Weighted clusters for a compass-type model on the J₁–J₂ Lieb lattice, K = (1, 0.8, 1)

Spins 1/2 with Pauli matrices σ = (X, Y, Z) sit on the infinite J₁–J₂ Lieb lattice. Its 2D cell has three sites (A, B, C), and C(0,1) is C shifted by (0,1) cells. Each cell's eight bonds form three symmetry classes:
class 1, K₁ = 1: x-bond A–C; y-bond A–C(0,1) (first neighbours, making chains)
class 2, K₂ = 0.8: z-bonds B–C, B–C(−1,0) (first neighbours, making chains)
class 3, K₃ = 1: x-bonds A–B(0,1), A–B(1,1); y-bonds A–B, A–B(1,0) (second neighbours, making a connected net)
H = Σ K σᵞᵢσᵞⱼ counts each bond once. Here γ is the bond's own axis. Bound the ground-state energy per site, e.

Bounds are rounded outwards (lower ones down, upper ones up). Gaps and percentages come from the printed numbers.

Let k₁, k₂, k₃ be the means of ⟨σᵞσᵞ⟩ over each class. Then e = (2/3)k₁ + (8/15)k₂ + (4/3)k₃. A symmetry that permutes the bonds' axes permutes X, Y and Z with them, by a rotation that includes time reversal if the permutation is odd. A site's half of its bonds splits by axis into anticommuting sums, with norms (1.5, 1.5) at A, (1, 1, 0.8) at B and (0.5, 0.5, 0.8) at C. Their squares add, so e ≥ −(1/3)√(1.5² + 1.5²) − (1/3)√(1² + 1² + 0.8²) − (1/3)√(0.5² + 0.5² + 0.8²) ≥ −1.6047.

Any state bounds e from above. These repeat a unit along the given cell vectors, perhaps with commuting or disjoint gates on top, so that interval arithmetic can evaluate them on the infinite lattice.
optimized unit | repeated by | e ≤
three unentangled spins | (1,0) (0,1) | −1.0067
three spins with 8 commuting gates exp(−iθSᶻSᶻ), one a bond, in local axes | (1,0) (0,1) | −1.1687
one 15-site cluster | (2,−1) (1,2) | −1.1333
one 12-site cluster joined by two 4-site gates | (2,0) (0,2) | −1.1811

For Anderson's cluster bound, spread one cell's total couplings, 2 for k₁, 1.6 for k₂ and 4 for k₃, over the matching terms in a cluster, to make an operator W. Averaged over its symmetry copies, ⟨W⟩ = 3e in the ground state, so e ≥ λ/3 for its lowest eigenvalue λ. The weights can be tuned, and other terms added with weights that cancel over equivalent places, since neither changes that average. These are six of 48 clusters tried with tuned weights, each the best trade-off of bound and simplicity in its size range, except V, picked as a weaker contrast:
I, C with its four neighbours: C, A, A(0,−1), B, B(1,0)
II, B with its six neighbours: B, C, C(−1,0), A, A(−1,0), A(0,−1), A(−1,−1)
III, A with its six neighbours and two further sites: A, C, C(0,1), A(0,1), A(0,−1), B, B(1,0), B(0,1), B(1,1)
IV, B with its six neighbours and four further sites: B, C, C(−1,0), B(1,0), B(−1,0), A, A(−1,0), A(0,−1), A(−1,−1), B(0,1), B(0,−1)
V, C with its four neighbours and six further sites: C, A, A(0,−1), B, B(1,0), C(0,1), C(0,−1), B(0,1), B(0,−1), B(1,1), B(1,−1)
VI, B with its six neighbours and six further sites: B, C, C(−1,0), B(1,0), B(−1,0), A, A(−1,0), A(0,−1), A(−1,−1), B(0,1), B(0,−1), C(1,0), C(−2,0)

The table has certified lower bounds on e, with the number of free weights in brackets. The gap is from a row's best bound to the best trial state's energy, relative to that energy's magnitude, 1.1811.
cluster | sites | bonds by class | equal weights | tuned weights | added pair terms | added four-site terms | gap | seconds
I | 5 | 2+2+4 | −1.3654 | none free | none free | none free | 16% | <0.1
II | 7 | 4+2+4 | −1.3337 | none free | −1.3075 (1) | none free | 11% | 0.1
III | 9 | 4+4+8 | −1.3160 | −1.2988 (2) | −1.2904 (9) | not run | 9.3% | 0.3
IV | 11 | 4+4+12 | −1.3360 | −1.2774 (3) | −1.2708 (11) | not run | 7.6% | 2
V | 11 | 4+6+8 | −1.3699 | −1.3228 (3) | −1.2832 (18) | not run | 8.6% | 2
VI | 13 | 4+6+12 | −1.3794 | −1.2747 (4) | −1.2672 (20) | not run | 7.3% | 24
On VI, tuned weights close 53% of the gap from −1.3794 and added pair terms 3.8%.

Number the sites of IV from 1 to 11. Each row's terms share its weight evenly.
for | terms | equal weight | mean in a ground state of that W | tuned weight
k₁ | 2–6, 2–8, 3–7, 3–9 | 2 | −0.525 | 2
k₂ | 1–2, 1–3 | 0.8 | −0.462 | 1.2
k₂ | 2–4, 3–5 | 0.8 | −0.508 | 0.4
k₃ | 1–6, 1–7, 1–8, 1–9 | 4/3 | −0.395 | 2.8
k₃ | 4–6, 4–8, 5–7, 5–9 | 4/3 | −0.460 | 0.7
k₃ | 6–10, 7–10, 8–11, 9–11 | 4/3 | −0.781 | 0.5
Equal weights let k₃ be −0.781 on 6–10 but −0.395 on the equivalent 1–6. Tuning gives these two terms the weights 0.13 and 0.70, and both means become −0.554 in a mixture of the tuned W's lowest states. With these rounded weights, interval Cholesky factorization proves W ≥ −3.8322, so e ≥ −1.2774.

That optimum still tells apart operators that the lattice makes equivalent. Added terms equalize the set below, the best of up to four tried, using one of the eight further free weights.
added terms | mean beforehand | weight
X₆X₇, Y₈Y₉ | 0.426 | −0.3
X₈X₉, Y₆Y₇ | 0.554 | 0.3
The six earlier weights are now 2, 1.2, 0.4, 3.1, 0.7, 0.2. With this rounding, W ≥ −3.8129, so e ≥ −1.2710, a gain of 0.0064. The table's −1.2708 comes from a separate certificate, with all eleven free weights tuned to seven decimals.

The best lower bound is the table's entry for VI with added pair terms, whose certificate isn't printed. So −1.2672 ≤ e ≤ −1.1811, which is 0.1744 to 0.2605 below the unentangled state's −1.0067. Diagonalizing 12 sites with periods (2,0) (0,2) gives an uncertified −1.2359.
uncertified mean | optimum of cluster VI | best trial state | difference × coefficient in e
k₁ | −0.5959 | −0.5414 | 0.0363
k₂ | −0.2684 | −0.2548 | 0.0073
k₃ | −0.5450 | −0.5132 | 0.0424
The last column adds up to 0.0860, which differs from cluster VI's gap of 0.0861 owing to rounding.

Retuning cluster IV, without added terms, at other values of K₂ gives these bounds, beside its uncertified means:
K₂ | e ≥ | k₁ | k₂ | k₃
0.2 | −1.2046 | −0.62 | −0.07 | −0.58
0.4 | −1.2189 | −0.61 | −0.14 | −0.58
0.6 | −1.2430 | −0.60 | −0.22 | −0.57
1 | −1.3231 | −0.53 | −0.39 | −0.53
1.2 | −1.3814 | −0.48 | −0.48 | −0.51
1.6 | −1.5328 | −0.37 | −0.64 | −0.45
Used as a trial state at another K₂, the original ground state has energy e + ((2/3)k₂)(K₂ − 0.8), which can't be below that row's bound. Since e ≤ −1.1811, K₂ = 1.6 gives k₂ ≥ (−1.5328 + 1.1811)/(8/15) ≥ −0.660 and K₂ = 0.2 gives k₂ ≤ (−1.2046 + 1.1811)/(−0.4) ≤ 0.059.